Ground-state bootstrap of three coupled Kerr oscillators

Bosonic modes a, b and c have, with no cut-off on the number of quanta,
  H = a†²a² + 2a†a + b†²b² + 2b†b + c†²c² + 2c†c − 0.5(a†b† + ab) − 0.5(b†c† + bc).
Bound its lowest eigenvalue E₀ on both sides.

Bounds, including derived ones, are rounded outwards (lower ones down, upper ones up). Widths and growth factors come from the printed numbers, and keep two significant digits.

H conserves a†a − b†b + c†c. Means are taken in a ground state, averaged over all phase rotations that fix H, (a, c) → (c, a) and complex conjugation, so they are real. The equations of motion are
  [a, H] = 2a†a² + 2a − 0.5b†
  [b, H] = 2b†b² − 0.5a† + 2b − 0.5c†
  [c, H] = 2c†c² − 0.5b† + 2c
Stationarity, ⟨[O, H]⟩ = 0, gives
  O = ab: 2⟨a†a²b⟩ + 2⟨b†ab²⟩ − 0.5⟨a†a⟩ + 4⟨ab⟩ − 0.5⟨c†a⟩ − 0.5⟨b†b⟩ − 0.5 = 0
  O = bc: 2⟨b†b²c⟩ + 2⟨c†bc²⟩ − 0.5⟨c†a⟩ − 0.5⟨b†b⟩ + 4⟨bc⟩ − 0.5⟨c†c⟩ − 0.5 = 0
No operator lowers the ground energy, so ⟨O†[H, O]⟩ ≥ 0:
  O = a: −2⟨a†²a²⟩ − 2⟨a†a⟩ + 0.5⟨ab⟩ ≥ 0
  O = a†: 2⟨a†²a²⟩ + 6⟨a†a⟩ − 0.5⟨ab⟩ + 2 ≥ 0
  O = b: −2⟨b†²b²⟩ + 0.5⟨ab⟩ − 2⟨b†b⟩ + 0.5⟨bc⟩ ≥ 0
  O = b†: 2⟨b†²b²⟩ − 0.5⟨ab⟩ + 6⟨b†b⟩ − 0.5⟨bc⟩ + 2 ≥ 0
  O = a†a: 0.5⟨ab⟩ ≥ 0
  O = a†b: 2⟨a†²b†a²b⟩ − 2⟨a†b†²ab²⟩ + 0.5⟨a†a²b⟩ + 4⟨a†b†ab⟩ + 0.5⟨a†abc⟩ − 0.5⟨b†ab²⟩ − 2⟨b†²b²⟩ + ⟨ab⟩ + 0.5⟨bc⟩ ≥ 0

For a short certificate, H equals −0.155 + Σ v†Gv, where the positive pivots of G's Gaussian elimination show that it is a sum of squares:
  v = (bc, ab, c†c, b†b, a†a, 1), G = [1.41, 0, 0, 0, 0, −0.2169; 0, 1.41, 0, 0, 0, −0.2169; 0, 0, 1, −0.705, 0, 0.009235; 0, 0, −0.705, 1, −0.705, −0.013265; 0, 0, 0, −0.705, 1, 0.009235; −0.2169, −0.2169, 0.009235, −0.013265, 0.009235, 0.07111], pivots ≈ 1.4, 1.4, 1.0, 0.50, 0.012, 0.0042
    v†Gv = a†²a² + b†²b² + c†²c² + 1.01847a†a − 0.2169(a†b† + ab) + 0.97347b†b − 0.2169(b†c† + bc) + 1.01847c†c + 0.07111
  v = (b, c†, a†), G = [0.9857, −0.145, −0.145; −0.145, 0.02153, 0.0213; −0.145, 0.0213, 0.02153], pivots ≈ 0.99, 2.0×10⁻⁴, 2.0×10⁻⁴
    v†Gv = 0.02153a†a − 0.145(a†b† + ab) + 0.0213(a†c + c†a) + 0.9857b†b − 0.145(b†c† + bc) + 0.02153c†c + 0.04306
  v = (c, a, b†), G = [0.96, −0.0213, −0.1381; −0.0213, 0.96, −0.1381; −0.1381, −0.1381, 0.04083], pivots ≈ 0.96, 0.96, 2.0×10⁻⁴
    v†Gv = 0.96a†a − 0.1381(a†b† + ab) − 0.0213(a†c + c†a) + 0.04083b†b − 0.1381(b†c† + bc) + 0.96c†c + 0.04083
So E₀ ≥ −0.155.

By themselves, squares O†O with O above degree 2 add nothing, since their leading terms can't cancel. They count in the rows that impose both ⟨O†O⟩ ≥ 0 and ⟨O†[H, O]⟩ ≥ 0. The table has the least and greatest ⟨H⟩ that the constraints allow, for all O up to a degree, from exactly checked semidefinite duals. The width between them is relative to 0.127, the best upper bound's gain over the best coherent state, whose energy is about 0.

constraints | free moments | lower | upper | width | seconds
squares only | 17 | −0.12775 | none | — | 0.1
both, degree 2 | 32 | −0.12760 | −0.1236 | 0.031 | 0.2
both, degree 3 | 76 | −0.126840401 | −0.12684011 | 2.3×10⁻⁶ | 1
both, degree 4 | 147 | −0.126840389 | −0.126840388 | 7.9×10⁻⁹ | 14

A trial state with 18 oscillator states a mode gives E₀ ≤ −0.126840388. With constraints left out at degree 3, each bound's distance from the opposite end of the best interval, [−0.126840389, −0.126840388], grows by the factor in brackets:

restriction | lower | upper
O above degree 2 only annihilates | −0.12704 (×15000) | −0.1242 (×9500)
O above degree 2 has at most one creation operator | −0.12684054 (×12) | −0.1243 (×9100)
no O above degree 2 mixes modes | −0.126895 (×4200) | −0.1250 (×6600)
⟨O†[H, O]⟩ ≥ 0 only to degree 2, stationarity kept | −0.126840405 (×1.3) | −0.1243 (×9100)
⟨O†O⟩ only to degree 2 | −0.12731 (×36000) | −0.126820 (×73)

With ⟨H⟩ at most the trial state's energy, the constraints bound other means, beside uncertified values.

mean of | certified at degree 3 | an optimum with squares only
a†a | [0.01612, 0.01613] | 0.016
b†b | [0.03224, 0.03225] | 0.033
a†²a² | [0.0002272, 0.0002276] | 0.00026
a†b† + ab | [0.25739, 0.25740] | 0.26
a†b†ab | [0.01667, 0.01668] | 0.017

The vacuum gives E₀ ≤ 0. On the Fock states |0, 0, 0⟩, |0, 1, 1⟩, |1, 1, 0⟩, |1, 2, 1⟩, |2, 2, 0⟩,
  H = [0, −0.5, −0.5, 0, 0; −0.5, 4, 0, −0.5√2, 0; −0.5, 0, 4, −0.5√2, −1; 0, −0.5√2, −0.5√2, 10, 0; 0, 0, −1, 0, 12],
and the vector (1, 0.12, 0.13, 0.02, 0.01) gives E₀ ≤ −0.1252. The ratio ⟨a†²a²⟩/⟨a†a⟩² is in [0.8732, 0.8759], so the number distribution is narrower than Poisson's. The covariance of a†a and b†b is positive, in [0.01614, 0.01617].